A static Holstein distortion of the attractive Hubbard model on the diamond chain at n = 2/3

Spin-½ electrons move on an infinite one-dimensional lattice with sites A, B and C in each cell. Each cell's bonds, with the far end's cell offset in brackets, are A–B, A–C, B–A(1), C–A(1). Coordination numbers are 4 for A, and 2 for B and C.

  H = −Σ_bonds t T_ij + Σ_sites U d_i,

with T_ij = Σ_σ (c†_iσ c_jσ + h.c.), n_i = n_i↑ + n_i↓ and d_i = n_i↑ n_i↓. Here t = 1 and U = −6. There are n = 2/3 electrons per site, or 2 per cell, and e is the ground-state energy per site. A static distortion adds u n_i to H on B, and subtracts it on C, at an elastic cost Ku² per site, with |u| ≤ 4. For which K does the minimum of Φ = e(u) + Ku² provably lie at u ≠ 0, and where?

Bounds on e, Φ and |u| are rounded outwards (lower ones down, upper ones up), and the limits on K down. Gaps come from the printed numbers.

Lower bounds come from Anderson's argument. In a symmetry-averaged state equivalent terms have equal means, so one cell of H − μ Σ n_i has the same mean as any cluster operator h with the same total coefficient for each type of term. That mean is at least the lowest level of h over all particle numbers. The equivalent sites are B ~ C. At u ≠ 0 only the symmetries that keep the distortion count, so some types split. The coefficients are optimized on the sites A0 B0 C0 A1, and then on A0 B0 C0 A1 B1 C1 A2, there with T_ij and S_i·S_j allowed on further pairs (S_i the spin at i), in 1 s a point. Sites are named by position, so B1 is site B of cell 1. Upper bounds are from matrix-product states of bond dimension up to 56. The gap between the two is given relative to the energy 0.4679 that the undistorted trial state gains over uncorrelated sites, filled at random so as to minimize just the on-site terms. At u = 0 these have energy −2.0000.

At u = 0, with sites numbered from 1 as listed, the coefficients on four sites, at μ = −3.25, round to
  h = −4(T_12 + T_13 + T_24 + T_34)/4 − 6(d_1 + d_4)/2 − 12(d_2 + d_3)/2 + 3.25(n_1 + n_4)/2 + 6.5(n_2 + n_3)/2.
With 0, 1, 2, … electrons the lowest levels are about 0.00, 0.28, −1.305, −0.34, −1.302, 0.22, −0.55, 1.45, 1.50. The proved minimum gives e ≥ [−1.3048 − 3.25 × 2]/3 = −2.6016. A separate certificate, not shown, has less rounded coefficients, and its own minimum over all particle numbers gives −2.6011.

At u = 2, the coefficients on four sites, at μ = −3.014, round to
  h = −2(T_12 + T_24)/2 − 2(T_13 + T_34)/2 − 6(d_1 + d_4)/2 − 6 d_2 − 6 d_3 + 5.014 n_2 + 1.014 n_3 + 3.014(n_1 + n_4)/2.
The levels are about 0.00, −0.34, −4.619, −3.39, −4.619, −3.38, −4.590, −0.28, 0.08. The proved minimum gives e ≥ [−4.6194 − 3.014 × 2]/3 ≥ −3.5492.

The table's other lower bounds, including all those on 7 sites, come from separate certificates that are not shown. Unless stated otherwise, what follows uses the better lower bound in each row.
u | lower bound, 4 sites | lower bound, 7 sites | upper bound | gap
0 | −2.6011 | −2.4871 | −2.4679 | 4.1%
0.25 | −2.6239 | −2.5091 | – | –
0.5 | −2.6981 | −2.6010 | −2.5929 | 1.7%
1 | −2.9473 | −2.8842 | −2.8817 | 0.53%
1.5 | −3.2412 | −3.1929 | −3.1914 | 0.32%
2 | −3.5492 | −3.5094 | −3.5084 | 0.21%
2.5 | −3.8636 | −3.8298 | −3.8290 | 0.17%
3 | −4.1819 | −4.1524 | −4.1518 | 0.13%
4 | −4.8253 | −4.8021 | – | –

The lattice distorts if some trial state has Φ below the lower bound at u = 0:
  u = 0.5: (−2.4871 + 2.5929)/0.5² proves it for K < 0.423
  u = 1: (−2.4871 + 2.8817)/1² proves it for K < 0.394
  u = 1.5: (−2.4871 + 3.1914)/1.5² proves it for K < 0.313
  u = 2: (−2.4871 + 3.5084)/2² proves it for K < 0.255
  u = 2.5: (−2.4871 + 3.8290)/2.5² proves it for K < 0.214
  u = 3: (−2.4871 + 4.1518)/3² proves it for K < 0.184
So u ≠ 0 for every K < 0.423. The bound from four sites would reach K < 0.280. If the trial energy at u = 0 were exact, the limit would be 0.500.

A symmetry reverses u, and e is concave in u since H is linear in it. So between grid points e lies above the chords of the lower bounds. At K = 0.34 the best trial state has Φ ≤ −2.8817 + 0.34 × 1² ≤ −2.5417.
range of u | slope of the chord | Φ is at least | verdict
0 to 0.25 | −0.088 | −2.4928 | excluded
0.25 to 0.5 | −0.3676 | −2.5160 | excluded
0.5 to 1 | −0.5664 | −2.5537 | possible
1 to 1.5 | −0.6174 | −2.5442 | possible
1.5 to 2 | −0.633 | −2.4279 | excluded
2 to 2.5 | −0.6408 | −2.1494 | excluded
2.5 to 3 | −0.6452 | −1.7048 | excluded
3 to 4 | −0.6497 | −1.0924 | excluded
Solving for the crossings, and rounding outwards, leaves 0.64 ≤ |u| ≤ 1.04.

At K = 0.23, u = 1.5 gives Φ ≤ −2.6739, which leaves 1.16 ≤ |u| ≤ 1.53. At K = 0.7, u = 0 gives Φ ≤ −2.4679, which leaves |u| ≤ 0.24. At K = 2, u = 0 gives Φ ≤ −2.4679, which leaves |u| ≤ 0.13.